A stack of six layers of electrons

Fermions with the Coulomb interaction fill parallel planes, each with density 1/(πr_s²) and a neutralizing background in that plane, with no tunnelling. In Hartree units, we bound the ground-state energy per particle, ε, for d = 4, 10 and 20.

Layer | Height z | Charge | r_s | Flavours | Principal masses
1 | 0 | −1 | 6 | 2 | 1
2 | d | −1 | 10 | 2 | 1, 5
3 | 2d | −1 | 8 | 4 | 1
4 | 4d | −1 | 10 | 4 | 2
5 | 5d | −1 | 8 | 2 | 1
6 | 6d | −1 | 10 | 6 | 1, 5

Bounds on ε are rounded outwards (lower ones down, upper ones up). Gaps and the trial's gain come from the printed numbers.

A layer with ν flavours has kinetic energy at least t = 1/(ν m r_s²), and its Fermi sea has the exchange energy −8/(3π√ν r_s), with m the masses' geometric mean and exchange reduced by the ellipse. From above, each layer is independently a sea, a polarized sea or a crystal (a polarized determinant of Gaussians on a triangular lattice). Let x be its share of the particles.

Layer | Share x | t | Exchange | Best state | Kinetic | Potential
1 | 400/1282 | 0.01389 | −0.100 | crystal | 0.0352 | −0.1530
2 | 144/1282 | 0.00224 | −0.0577 | crystal | 0.0120 | −0.0994
3 | 225/1282 | 0.00391 | −0.0531 | crystal | 0.0224 | −0.1179
4 | 144/1282 | 0.00125 | −0.0424 | crystal | 0.0118 | −0.1013
5 | 225/1282 | 0.00781 | −0.0750 | crystal | 0.0224 | −0.1179
6 | 144/1282 | 0.000745 | −0.0333 | crystal | 0.0120 | −0.0994
So Σxt = 0.00687 and ε ≤ −0.099.

From below (Onsager, Lieb–Narnhofer), smear each charge of layer i, and its background, over a ball of radius Rᵢ, and let zᵢⱼ be the layers' distances. By Newton's theorem that can only lower repulsion. The smeared energy is positive, once the self-energies 3x/(5R) are added. A sheet's potential is −2πn|z|, so unsmearing the backgrounds costs xᵢ⟨|zᵢⱼ + h − h′| − zᵢⱼ⟩/r_s,j² for each ordered pair of layers, h and h′ being heights in their balls. Within a layer that's 18xR/(35r_s²). For hollow shells 3/5 and 18/35 become 1/2 and 2/3.

d = 4 | 1 | 2 | 3 | 4 | 5 | 6
R | 5.8 | 5.8 | 6.6 | 6.9 | 6.4 | 7.2
R/r_s | 0.97 | 0.58 | 0.83 | 0.69 | 0.80 | 0.72
self-energy | 0.03228 | 0.01162 | 0.01596 | 0.00977 | 0.01645 | 0.00936
own background | 0.02585 | 0.00335 | 0.00931 | 0.00399 | 0.00903 | 0.00416
The overlap 1–2 (5.8 + 5.8 > 4) costs 0.00317, 5–6 (6.4 + 7.2 > 4) costs 0.00291, 4–5 (6.9 + 6.4 > 4) costs 0.00272, 2–3 (5.8 + 6.6 > 4) costs 0.00222 and 1–3 (5.8 + 6.6 > 8) costs 0.00032. The remaining overlaps 2–4, 3–4, 3–5 and 4–6 together cost 0.00045. So ε ≥ 0.00687 − 0.09544 − 0.05569 − 0.01179, which certifies −0.157.

d = 10 | 1 | 2 | 3 | 4 | 5 | 6
R | 6.4 | 8.8 | 8.2 | 9.5 | 7.8 | 9.5
R/r_s | 1.1 | 0.88 | 1.0 | 0.95 | 0.98 | 0.95
self-energy | 0.02925 | 0.00766 | 0.01284 | 0.00709 | 0.01350 | 0.00709
own background | 0.02853 | 0.00508 | 0.01156 | 0.00549 | 0.01100 | 0.00549
The overlap 4–5 (9.5 + 7.8 > 10) costs 0.00036, 5–6 (7.8 + 9.5 > 10) costs 0.00036, 2–3 (8.8 + 8.2 > 10) costs 0.00031 and 1–2 (6.4 + 8.8 > 10) costs 0.00022. So ε ≥ 0.00687 − 0.07743 − 0.06715 − 0.00125, which certifies −0.139.

d = 20 | 1 | 2 | 3 | 4 | 5 | 6
R | 6.5 | 10.8 | 8.6 | 10.8 | 8.6 | 10.8
R/r_s | 1.1 | 1.1 | 1.1 | 1.1 | 1.1 | 1.1
self-energy | 0.02880 | 0.00624 | 0.01224 | 0.00624 | 0.01224 | 0.00624
own background | 0.02897 | 0.00624 | 0.01213 | 0.00624 | 0.01213 | 0.00624
No two layers' balls overlap. So ε ≥ 0.00687 − 0.07200 − 0.07195, which certifies −0.138.

ε ≥ | d = 4 | d = 10 | d = 20
equal shells | −0.165 (R = 5) | −0.147 (R = 6.2) | −0.146 (R = 6.5)
unequal shells | −0.164 | −0.145 | −0.143
unequal balls | −0.157 | −0.139 | −0.138
best gap/0.106, the trial's gain over Σxt | 55% | 38% | 37%